Deep tunnelling of CF₃ in 1,1,1,2,2,2-hexafluoroethane

The CF₃ group of 1,1,1,2,2,2-hexafluoroethane (SMILES FC(F)(F)C(F)(F)F) turns about its C–C bond. In cm⁻¹, on 2π-periodic functions,

H = −0.377 d²/dφ² + V, V = 1455(1 − cos 3φ)/2 − 5(1 − cos 6φ)/2.

V was fitted to MP2/def2-TZVP energies along a relaxed scan, and F = 0.377 comes from the reduced moment of inertia; the rounded numbers define H.

The ground state, of energy E₀, has period 2π/3. The lowest level whose state gains a phase exp(2πi/3) over that angle lies higher by δ. Bound δ without subtracting two energies. All claims are about this model, not about experiment.

Bounds on E₀, δ and the integrals M and R are rounded outwards (lower ones down, upper ones up), but the tabulated q± and ψ± to the nearest. Ratios, percentages and bounds on δ come from the printed numbers.

Put θ = 3φ, let ψ be the ground state, and write M = ∫ψ² dθ and R = ∫ψ⁻² dθ over one period. Write the other state as fψ, with f(θ + 2π) = exp(2πi/3)f(θ). Then δ = min 3.393∫ψ²|f′|²/∫ψ²|f|². Over any period f changes by √3|f|, so by Cauchy–Schwarz 3|f|² ≤ R∫ψ²|f′|², and δ ≥ 10.179/(MR). Since 4·5 < 1455, V rises all the way from θ = 0 to π, and ψ falls. Now try f = 1 + (exp(2πi/3) − 1)t, with t(θ) = R⁻¹∫₀^θ ψ⁻². It has |f|² = 1 − 3t(1 − t), and ψ²t ≤ θ/R up to π, so ∫ψ²|f|² ≥ M − 3π²/R and δ ≤ 10.179/(MR − 3π²).

A rough E₀ is enough. With c = cos θ, exp(10.16c) has local energy 372.2555 − 693.0271c + 355.2445c² ≥ 34.25, which is Barta's lower bound. The state cos^40(θ/2) has ⟨c⟩ = 40/41 and energy 3.393·40²/316 + 1455/82 − 5·81/(41·42) ≈ 17.180 + 17.744 − 0.235. So 34.25 ≤ E₀ ≤ 34.69.

Start at the barrier top with ψ = 1, ψ′ = 0, and follow ψ″ = qψ, q = (V − E₀)/3.393, into the well. By Sturm's comparison a larger q makes ψ larger. On 8 steps of 22.5°, use q₊ = (max V − 34.25)/3.393 or q₋ = (min V − 34.69)/3.393, with values of ψ± at each step's end:

θ | V | q₋ | q₊ | ψ₋ | ψ₊
180° to 157.5° | 1455.0 to 1398.9 | 402.1 | 418.7 | 1310 | 1540
157.5° to 135° | 1398.9 to 1239.4 | 355.1 | 402.2 | 2220000 | 4110000
135° to 112.5° | 1239.4 to 1001.6 | 285.0 | 355.2 | 1.78×10⁹ | 6.94×10⁹
112.5° to 90° | 1001.6 to 722.5 | 202.7 | 285.1 | 5.20×10¹¹ | 5.57×10¹²
90° to 67.5° | 722.5 to 444.8 | 120.9 | 202.8 | 4.48×10¹³ | 1.63×10¹⁵
67.5° to 45° | 444.8 to 210.6 | 51.84 | 121.0 | 9.56×10¹⁴ | 1.41×10¹⁷
45° to 22.5° | 210.6 to 54.6 | 5.881 | 51.97 | 4.56×10¹⁵ | 3.02×10¹⁸
22.5° to 0° | 54.6 to 0.0 | −10.22 | 6.011 | held | 1.45×10¹⁹

The first entries are cosh(20.05π/8) and cosh(20.46π/8). ψ₋ is held constant from the step on which it would turn down, since the true ψ keeps rising. Integrating exactly, M ≤ 2∫ψ₊² ≤ 6.15×10³⁷ and R ≤ 2∫ψ₋⁻² ≤ 0.0998, which already proves δ ≥ 1.65×10⁻³⁶ cm⁻¹. The table refines the steps, and its starred rows use 34.6842 ≤ E₀ ≤ 34.6844, from 25 plane waves and a Schur complement.

steps | M | R | δ | upper/lower | time
8 | [2.24×10³¹, 6.15×10³⁷] | [0.0977, 0.0998] | [1.65×10⁻³⁶, 4.66×10⁻³⁰] | 2800000 | 1 ms
20 | [2.77×10³³, 1.03×10³⁶] | [0.09773, 0.09807] | [1.00×10⁻³⁴, 3.77×10⁻³²] | 380 | 3 ms
100 | [3.02×10³⁴, 1.02×10³⁵] | [0.097746, 0.097784] | [1.02×10⁻³³, 3.45×10⁻³³] | 3.4 | 6 ms
500 | [4.83×10³⁴, 6.34×10³⁴] | [0.097751, 0.097771] | [1.64×10⁻³³, 2.16×10⁻³³] | 1.32 | 30 ms
2500 | [5.31×10³⁴, 5.77×10³⁴] | [0.097752, 0.097769] | [1.80×10⁻³³, 1.97×10⁻³³] | 1.094 | 200 ms
2500* | [5.31×10³⁴, 5.57×10³⁴] | [0.09776764, 0.09776844] | [1.869×10⁻³³, 1.961×10⁻³³] | 1.049 | 200 ms
20000* | [5.423×10³⁴, 5.456×10³⁴] | [0.09776798, 0.09776809] | [1.908×10⁻³³, 1.920×10⁻³³] | 1.0063 | 1.5 s

At 2500 steps the rough E₀ accounts for 47% of ln(upper/lower). In the end E₀ is known to 0.0002 cm⁻¹ and δ to 1.2×10⁻³⁵, or 0.63% of itself; subtraction would need both levels to 37 digits (uncertified, it gives 1.9140×10⁻³³). Half a tunnelling period of the CF₃ group in 1,1,1,2,2,2-hexafluoroethane is about 8.7×10²¹ s. Mathieu's deep-well formula 20.358·√(2/π)·s^(3/4)·exp(−4√s), with s = 1455/3.393 ≈ 428.824 and the term −5(1 − cos 6φ)/2 ignored, gives 1.63×10⁻³³, or 0.854 times the lower bound.

Gaps and ratios use the printed bounds unless stated. Intermediate decimals and uncertified values are each rounded from full precision. The final bounds are the row with 20000 steps, and the worked staircase is the first row.